Dicke model of 20 + 10 qubits with a diamagnetic term

Qubits with Pauli matrices X, Y, Z form groups of N = 20 and 10, and Σₛ sums over group s. They couple to an untruncated mode through q = a + a† and yₛ = ΣₛXᵢ/√Nₛ. In units of a's quantum,
H = a†a + 0.125Σ₁Zᵢ + Σ₂Zᵢ + 0.25q² + 0.3qy₁ + 0.4qy₂.
Enclose the ground energy E over all spin sectors, and ⟨q²⟩.

Bounds and percentage ranges are rounded outwards (lower ends down, upper ends up), and product states' energies are rounded up. Gaps and percentage errors come from the printed numbers.

With |A|² = A†A, a†a = |a − a†|²/4 + q²/4 − 1/2, so the commuting coordinates x = (q, y₁, y₂) have the potential xᵀKx/4, with K = [2, 0.6, 0.8; 0.6, 0, 0; 0.8, 0, 0]. The qubits' splittings are Δ = 0.25, 2. If each group were an oscillator (Holstein–Primakoff), the squared frequencies would be the eigenvalues of diag(1, 0.25, 2)(K + diag(0, 0.25, 2)), so z³ − 6.0625z² + 7.005z − 0.06 = 0 and z ≈ 0.00863, 1.54, 4.51. The unrounded roots estimate E as (Σ√z − 3.25)/2 − 12.5 ≈ −12.39574. A product state with ⟨X⟩ = 0, 0, and each mode in its best Gaussian state, gives E ≤ −12.29289. Ritz's method on 5456 permutation-symmetric states about it gives E ≤ −12.39072, a gain of C ≈ 0.0978.

From below, subtract |A|²/4 for one operator A on each mode and each qubit, as if the ground state were a Gaussian in x.
For a: A = (a − a†) + 1.357q + 0.414y₁ + 0.242y₂. Its commutator leaves (1.357 − 1)/2 = 0.1785.
For a qubit of group 1: A = −icY + 0.516(X − y₁/√20) + (0.2q + 0.299y₁ − 0.023y₂)/√20. Its own X has the weight 0.516 + (0.299 − 0.516)/20 = 0.50515, so c = 0.25/0.50515 ≈ 0.494903 makes the commutator supply 0.125Z. In the sum over the group, Σ(X − y/√N)² = N − y² and its cross terms cancel, so the group costs 20(c² + 0.516²)/4 ≤ 2.55593.
For a qubit of group 2: A = −icY + 1.42(X − y₂/√10) + (0.34q − 0.066y₁ + 1.398y₂)/√10. Its own X has the weight 1.42 + (1.398 − 1.42)/10 = 1.4178, so c = 2/1.4178 ≈ 1.410636, and the cost is 10(c² + 1.42²)/4 ≤ 10.01574.
Let W's rows be the linear forms in x that end each A. What is left of K is
K + diag(0, 0.516², 1.42²) − WᵀW = [0.002951, 0.000842, 0.000886; 0.000842, 0.001103, −0.001043; 0.000886, −0.001043, 0.002903].
That is positive semidefinite, with the nonzero pivots 0.0030, 8.6e-4, 6.9e-4, so E ≥ 0.1785 − 2.55593 − 10.01574 = −12.39317.

With more digits, and with parts of W left out:
restriction | lower bound | gap/C | time
no x in the mode's A (adiabatic) | −13.001 | 6.2 | 20 ms
W diagonal | −13.220 | 8.5 | 20 ms
no q in the qubits' A | −12.448 | 0.59 | 20 ms
no y in the mode's A | −12.695 | 3.1 | 10 ms
no restriction | −12.39161 | 0.0091 | 10 ms
The oscillator estimate is too low by 4.2% to 5.2% of C.

Re-optimized squares give H + 0.05q² ≥ −12.34495 and H − 0.01q² ≥ −12.40172. Subtracting E ≤ −12.39072 and dividing shows 0.9154 ≤ ⟨q²⟩ ≤ 1.1 in the ground state, where a's vacuum has 1.

With one thing changed, and C taken afresh in each row:
change | product state's ⟨X⟩ | its energy | oscillator estimate | E | gap/C
mode–qubit couplings × 0.25 | 0, 0 | −12.2928932 | −12.2974140 | [−12.2974125, −12.2974119] | 1.3e-4
× 0.5 | 0, 0 | −12.2928932 | −12.3117805 | [−12.3117427, −12.3117374] | 2.8e-4
× 0.75 | 0, 0 | −12.292893 | −12.339376 | [−12.339052, −12.339001] | 0.0011
× 1.5 | 0.908, 0.455 | −13.364 | unstable | [−13.489, −13.443] | 0.58
× 2 | 0.98, 0.754 | −17.151 | unstable | [−17.262, −17.204] | 1.1
each N × 4 | 0, 0 | −49.79289 | −49.89574 | [−49.89451, −49.89410] | 0.0041
each N × 20 | 0, 0 | −249.79289 | −249.89574 | [−249.89548, −249.89537] | 0.0011